Cutting an 11-site piece of the square lattice into fragments: lower bounds in the attractive Hubbard model

The sites, with one orbital each, lie on a square grid:

 1   2   3   4
     5   6   7
     8   9  10  11

The 14 nearest-neighbour bonds are 1–2–3–4, 5–6–7, 8–9–10–11, 2–5, 3–6, 4–7, 5–8, 6–9 and 7–10. The Hamiltonian is H = −t Σ hᵢⱼ + U Σ nᵢ↑nᵢ↓, where hᵢⱼ = Σσ (c†ᵢσ cⱼσ + h.c.) hops along a bond. Here t = 1 and U = −6, so energies are in units of t.

We bound E₀, the lowest energy of this finite lattice model with 11 electrons, using interacting pieces of at most six sites.

Bounds are rounded outwards (lower ones down, upper ones up). Gaps and percentages come from the printed numbers.

From above, the best determinant found gives −35.269 and a Lanczos vector of spin 1/2 over 213,444 determinants gives E₀ ≤ −36.648, with a hopping energy of −9.89. For a lower bound, put xᵢ = nᵢ − 1 and qᵢ = xᵢ²/2. Since Σxᵢ = 0, the on-site terms equal −6Σqᵢ. If H is cut into pieces, E₀ is at least the sum of their lowest eigenvalues, each taken over all electron numbers N and spins S (Anderson's bound).

Start with the connected triples. Each term is shared equally among those of the 26 pieces that contain it. Like pieces share a row.

piece | how many | N, S | energy ≥
−(1/2)h₁₂ − (1/4)h₂₃ − 3q₁ − (6/7)q₂ − (2/3)q₃ | 4 | 2, 0 or 4, 0 | −2.77018
−0.25h₂₃ − (1/3)h₃₄ − (6/7)q₂ − (2/3)q₃ − 1.2q₄ | 4 | 2, 0 or 4, 0 | −1.80507
−(1/4)(h₂₃ + h₂₅) − (6/7)q₂ − (2/3)(q₃ + q₅) | 2 | 2, 0 or 4, 0 | −1.46581
−0.25h₂₃ − 0.2h₃₆ − (6/7)q₂ − (2/3)q₃ − (3/7)q₆ | 4 | 2, 0 or 4, 0 | −1.31769
−(1/3)h₃₄ − 0.2h₃₆ − (2/3)q₃ − 1.2q₄ − (3/7)q₆ | 4 | 2, 0 or 4, 0 | −1.57023
−(1/3)(h₃₄ + h₄₇) − (2/3)(q₃ + q₇) − 1.2q₄ | 2 | 2, 0 or 4, 0 | −1.79111
−0.2(h₃₆ + h₅₆) − (2/3)(q₃ + q₅) − (3/7)q₆ | 6 | 2, 0 or 4, 0 | −1.19053

So E₀ ≥ −4×2.77018 − 4×1.80507 − 2×1.46581 − 4×1.31769 − 4×1.57023 − 2×1.79111 − 6×1.19053 = −43.50970. The pieces' ground states disagree: ⟨h₂₃⟩ is 0.81 in {1, 2, 3} but 1.25 in {2, 3, 6} (the symmetry-averaged trial state has 0.61), and ⟨q₃⟩ is 0.366 in {3, 4, 6} but 0.453 in {1, 2, 3} (the trial state has 0.398). Moving a little of a term to the piece where it contributes the higher energy raises the sum.

The next table tunes the shares, then adds a free-electron piece that spans the whole graph (its minimum is −Σ|one-electron levels|), and then lets overlapping pieces trade terms Sᵢ·Sⱼ, xᵢxⱼ and longer hops that cancel in the sum. A piece that lies inside a larger one is dropped. A linking piece is a bond that those rings miss, with its neighbours if that makes at most six.

pieces | how many | sites in each | equal | tuned | free piece | trades | gap/hopping energy | seconds
bonds | 14 | 2 | −49.27 | −49.01 | −44.10 | −44.10 | 75% | 0.3
stars (a site and its neighbours) | 9 | 3–5 | −41.62 | −39.87 | −39.87 | −39.84 | 32% | 1.0
connected triples | 26 | 3 | −43.51 | −42.36 | −41.76 | −41.70 | 51% | 1.3
squares with linking pieces | 6 | 4 | −40.37 | −39.93 | −39.93 | −39.81 | 32% | 0.8
connected sets of four | 46 | 4 | −42.88 | −39.84 | −39.84 | −39.52 | 29% | 4.4
fused squares (joined in pairs where they share a bond) with linking pieces | 6 | 4–6 | −39.93 | −39.03 | −39.03 | −38.94 | 23% | 4.4

For the fused squares with linking pieces, the three steps remove 27%, 0% and 3% of the equal shares' gap.

Here is a whole certificate on the fused squares with linking pieces, with the shares from the column “tuned” rounded. Copies are images under the symmetries of H. A piece's slack is its mean in the symmetry-averaged trial state less its bound.

piece | copies | N, S | energy ≥ | slack
−h₁₂ − 0.5(h₂₃ + h₂₅) − 6q₁ − 5.3q₂ | 2 | tie, 2 to 6 electrons | −6.599 | 0.384
−0.45h₂₃ − 0.05h₂₅ − 0.65h₃₄ − 0.6h₃₆ − 0.35h₄₇ − 0.15h₅₆ − 0.25h₆₇ − 0.35q₂ − 5.45q₃ − 3q₄ + 0.1q₅ − 1.5q₆ − 0.65q₇ | 4 | 6, 0 | −6.467 | 0.412

So E₀ ≥ −2×6.599 − 4×6.467 = −39.066. The slacks of all copies add up to 2.416, which is this certificate's gap up to rounding, and 68% of that lies in the piece on {2, 3, 4, 5, 6, 7} and its images. The best entry in the table of all the cuts gives −38.94 ≤ E₀ ≤ −36.648.